Stacking of close-packed layers, with J₁, J₂, J₃, J₅ and K

An infinite stack of close-packed layers has each layer in position A, B or C, unlike the one below. Let σᵢ = +1 if the step to layer i is A→B, B→C or C→A, and −1 otherwise. The energy is the sum over i of w = −J₁σᵢ₋₁σᵢ − J₂σᵢ₋₂σᵢ − J₃σᵢ₋₃σᵢ − J₅σᵢ₋₅σᵢ − Kσᵢ₋₃σᵢ₋₂σᵢ₋₁σᵢ. Bound the least energy per layer, E₀, over all sequences, for (J₁, J₂, J₃, J₅, K) = (5, −9, −4, −7, −1), (−3, −1, −1, 1, −2) and (−2, −3, 3, 1, 1).

Call a layer h if its two neighbours have the same position, and c otherwise. Then σ changes sign exactly at the h layers, so the letters fix every term. A sequence is a walk v → v′ on 16 states, the last four symbols, and w(x) is the cost of appending x. For any function u, u(v′) − u(v) telescopes, so E₀ ≥ min [w + u(v′) − u(v)] over all steps. Any cycle's mean cost is an upper bound, and the best u reaches the minimum mean cycle.

For (5, −9, −4, −7, −1), no step is cheaper than appending c to ccch, so E₀ ≥ −5 − 9 − 4 − 7 + 1 = −24. Let fₖ(v) = min [w + fₖ₋₁(v′)], with f₀ = 0, be the least cost of k steps from v.

v | w(c) | w(h) | f₁ | f₂ | f₃ | f₄
cccc | 16 | −16 | −16 | −40 | −48 | −50
ccch | −24 | 24 | −24 | −32 | −34 | −44
cchc | −8 | 8 | −8 | −10 | −20 | −32
cchh | −4 | 4 | −4 | −14 | −34 | −40
chcc | 2 | −2 | −2 | −12 | −24 | −36
chch | −10 | 10 | −10 | −16 | −26 | −38
chhc | 6 | −6 | −6 | −30 | −36 | −46
chhh | −18 | 18 | −18 | −26 | −42 | −52
hccc | 2 | −2 | −2 | −26 | −38 | −46
hcch | −10 | 10 | −10 | −18 | −20 | −30
hchc | 6 | −6 | −6 | −16 | −22 | −32
hchh | −18 | 18 | −18 | −24 | −48 | −54
hhcc | 16 | −16 | −16 | −26 | −34 | −36
hhch | −24 | 24 | −24 | −30 | −40 | −46
hhhc | −8 | 8 | −8 | −24 | −34 | −42
hhhh | −4 | 4 | −4 | −12 | −28 | −38

Cutting the walk into free pieces of k steps gives E₀ ≥ min fₖ/k = −24, −20, −16, −27/2. Karp's algorithm finds the cycle (cccch) = 10H, which gives E₀ ≤ −44/5, leaving gaps of 61%, 45%, 29%, 19%. Gaps are relative to the full range of the energy per layer, from the minimum to the maximum mean cycle, 124/5. Take u = min [fₖ + (44/5)k] over k = 0 to 4. Then no excess Δ = w + u(v′) − u(v) + 44/5 is negative:

v | u | Δ(c) | Δ(h)
cccc | −112/5 | 124/5 | 0
ccch | −76/5 | 0 | 202/5
cchc | 0 | 0 | 14
cchh | −38/5 | 0 | 18/5
chcc | −4/5 | 0 | 32/5
chch | −14/5 | 8/5 | 0
chhc | −62/5 | 94/5 | 0
chhh | −84/5 | 0 | 204/5
hccc | −58/5 | 0 | 16/5
hcch | −6/5 | 0 | 62/5
hchc | 0 | 14 | 0
hchh | −108/5 | 0 | 158/5
hhcc | −42/5 | 108/5 | 0
hhch | −76/5 | 0 | 132/5
hhhc | −38/5 | 0 | 46/5
hhhh | −14/5 | 0 | 64/5

Δ vanishes along ccch → cchc → chcc → hccc → cccc → ccch, which repeats (cccch), the polytype 10H with layers ABCABCBACB, so E₀ = (J₃ + 5J₅ − 3J₁ − J₂ − K)/5 = −44/5. The only other such cycle, (chchh) = 10H, shares no state with it, so there is no residual entropy. Now vary K alone. As E₀ is concave, certificates at the crossings and limits (not shown) prove the whole table.

a ground state | E₀ | range
(cchh) = 12R | K | K ≤ −25/2
(cchhh) = 10H | (3K − 25)/5 | −25/2 ≤ K ≤ −5
(cccch) = 10H | (−45 − K)/5 | −5 ≤ K ≤ 0
(ch) = 4H | −9 − K | K ≥ 0

For (−3, −1, −1, 1, −2), no step is cheaper than appending h to chcc, so E₀ ≥ −3 − 1 − 1 − 1 − 2 = −8.

v | w(c) | w(h) | f₁ | f₂ | f₃ | f₄
cccc | 6 | −6 | −6 | −10 | −10 | −12
ccch | 4 | −4 | −4 | −4 | −6 | −10
cchc | 2 | −2 | −2 | −6 | −8 | −8
cchh | 0 | 0 | 0 | −2 | −6 | −8
chcc | 8 | −8 | −8 | −10 | −10 | −12
chch | 2 | −2 | −2 | −4 | −6 | −8
chhc | 0 | 0 | 0 | −6 | −8 | −8
chhh | 2 | −2 | −2 | −2 | −4 | −8
hccc | 8 | −8 | −8 | −12 | −12 | −14
hcch | 2 | −2 | −2 | −2 | −4 | −8
hchc | 0 | 0 | 0 | −8 | −10 | −10
hchh | 2 | −2 | −2 | −4 | −4 | −6
hhcc | 6 | −6 | −6 | −8 | −8 | −10
hhch | 4 | −4 | −4 | −6 | −8 | −8
hhhc | 2 | −2 | −2 | −6 | −8 | −10
hhhh | 0 | 0 | 0 | −2 | −6 | −8

So E₀ ≥ min fₖ/k = −8, −6, −4, −7/2. Karp's algorithm finds the cycle (cchh) = 12R, which gives E₀ ≤ −2, leaving gaps of 75%, 50%, 25%, 19%. Gaps are relative to the full range, 8. Take u = min [fₖ + 2k] over k = 0 to 4. Then no excess Δ = w + u(v′) − u(v) + 2 is negative:

v | u | Δ(c) | Δ(h)
cccc | −6 | 8 | 0
ccch | −2 | 6 | 0
cchc | −2 | 0 | 2
cchh | 0 | 0 | 2
chcc | −6 | 8 | 0
chch | 0 | 0 | 0
chhc | −2 | 0 | 2
chhh | 0 | 2 | 0
hccc | −8 | 12 | 0
hcch | 0 | 2 | 0
hchc | −4 | 0 | 6
hchh | 0 | 2 | 0
hhcc | −4 | 4 | 0
hhch | −2 | 4 | 0
hhhc | −2 | 2 | 0
hhhh | 0 | 0 | 2

Δ vanishes along cchh → chhc → hhcc → hcch → cchh, which repeats (cchh), the polytype 12R with layers ABCACABCBCAB, so E₀ = K = −2. The only other such cycle, (chhhh) = 15R, shares no state with it, so there is no residual entropy. Now vary J₂ alone.

a ground state | E₀ | range
(ch) = 4H | 2 + J₂ | J₂ ≤ −13/2
(cchch) = 15R | (3J₂ − 3)/5 | −13/2 ≤ J₂ ≤ −7/3
(cchh) = 12R | −2 | −7/3 ≤ J₂ ≤ −1
(chhhh) = 15R | (−11 − J₂)/5 | −1 ≤ J₂ ≤ 3/2
(h) = 2H | −1 − J₂ | J₂ ≥ 3/2

For (−2, −3, 3, 1, 1), no step is cheaper than appending h to cchc, so E₀ ≥ −2 − 3 − 3 − 1 − 1 = −10.

v | w(c) | w(h) | f₁ | f₂ | f₃ | f₄
cccc | 0 | 0 | 0 | −2 | −8 | −14
ccch | 2 | −2 | −2 | −8 | −14 | −16
cchc | 10 | −10 | −10 | −10 | −18 | −20
cchh | −4 | 4 | −4 | −12 | −14 | −18
chcc | 2 | −2 | −2 | −2 | −12 | −14
chch | 0 | 0 | 0 | −8 | −10 | −16
chhc | 8 | −8 | −8 | −10 | −14 | −20
chhh | −2 | 2 | −2 | −12 | −14 | −18
hccc | 2 | −2 | −2 | −4 | −10 | −16
hcch | 0 | 0 | 0 | −10 | −12 | −18
hchc | 8 | −8 | −8 | −8 | −16 | −18
hchh | −2 | 2 | −2 | −10 | −12 | −16
hhcc | 0 | 0 | 0 | −2 | −10 | −12
hhch | 2 | −2 | −2 | −6 | −12 | −14
hhhc | 10 | −10 | −10 | −12 | −16 | −22
hhhh | −4 | 4 | −4 | −14 | −16 | −20

So E₀ ≥ min fₖ/k = −10, −7, −6, −11/2. Karp's algorithm finds the cycle (ch) = 4H, which gives E₀ ≤ −4, leaving gaps of 75%, 38%, 25%, 19%. Gaps are relative to the full range, 8. Take u = min [fₖ + 4k] over k = 0 to 4. Then no excess Δ = w + u(v′) − u(v) + 4 is negative:

v | u | Δ(c) | Δ(h)
cccc | 0 | 4 | 2
ccch | −2 | 2 | 0
cchc | −6 | 20 | 0
cchh | −4 | 0 | 8
chcc | 0 | 6 | 0
chch | 0 | 0 | 2
chhc | −4 | 16 | 0
chhh | −4 | 0 | 4
hccc | 0 | 6 | 0
hcch | −2 | 0 | 2
hchc | −4 | 16 | 0
hchh | −2 | 0 | 4
hhcc | 0 | 4 | 2
hhch | 0 | 2 | 0
hhhc | −6 | 20 | 0
hhhh | −6 | 0 | 8

Δ vanishes along chch → hchc → chch, which repeats (ch), the polytype 4H with layers ABCB, so E₀ = J₂ − K = −4. The only other such cycle, (chh) = 9R, shares no state with it, so there is no residual entropy. Now vary J₃ alone.

a ground state | E₀ | range
(cch) = 6H | (3J₃ − 1)/3 | J₃ ≤ −17/3
(cchch) = 15R | (3J₃ − 13)/5 | −17/3 ≤ J₃ ≤ −7/3
(ch) = 4H | −4 | −7/3 ≤ J₃ ≤ 3
(chh) = 9R | −1 − J₃ | J₃ ≥ 3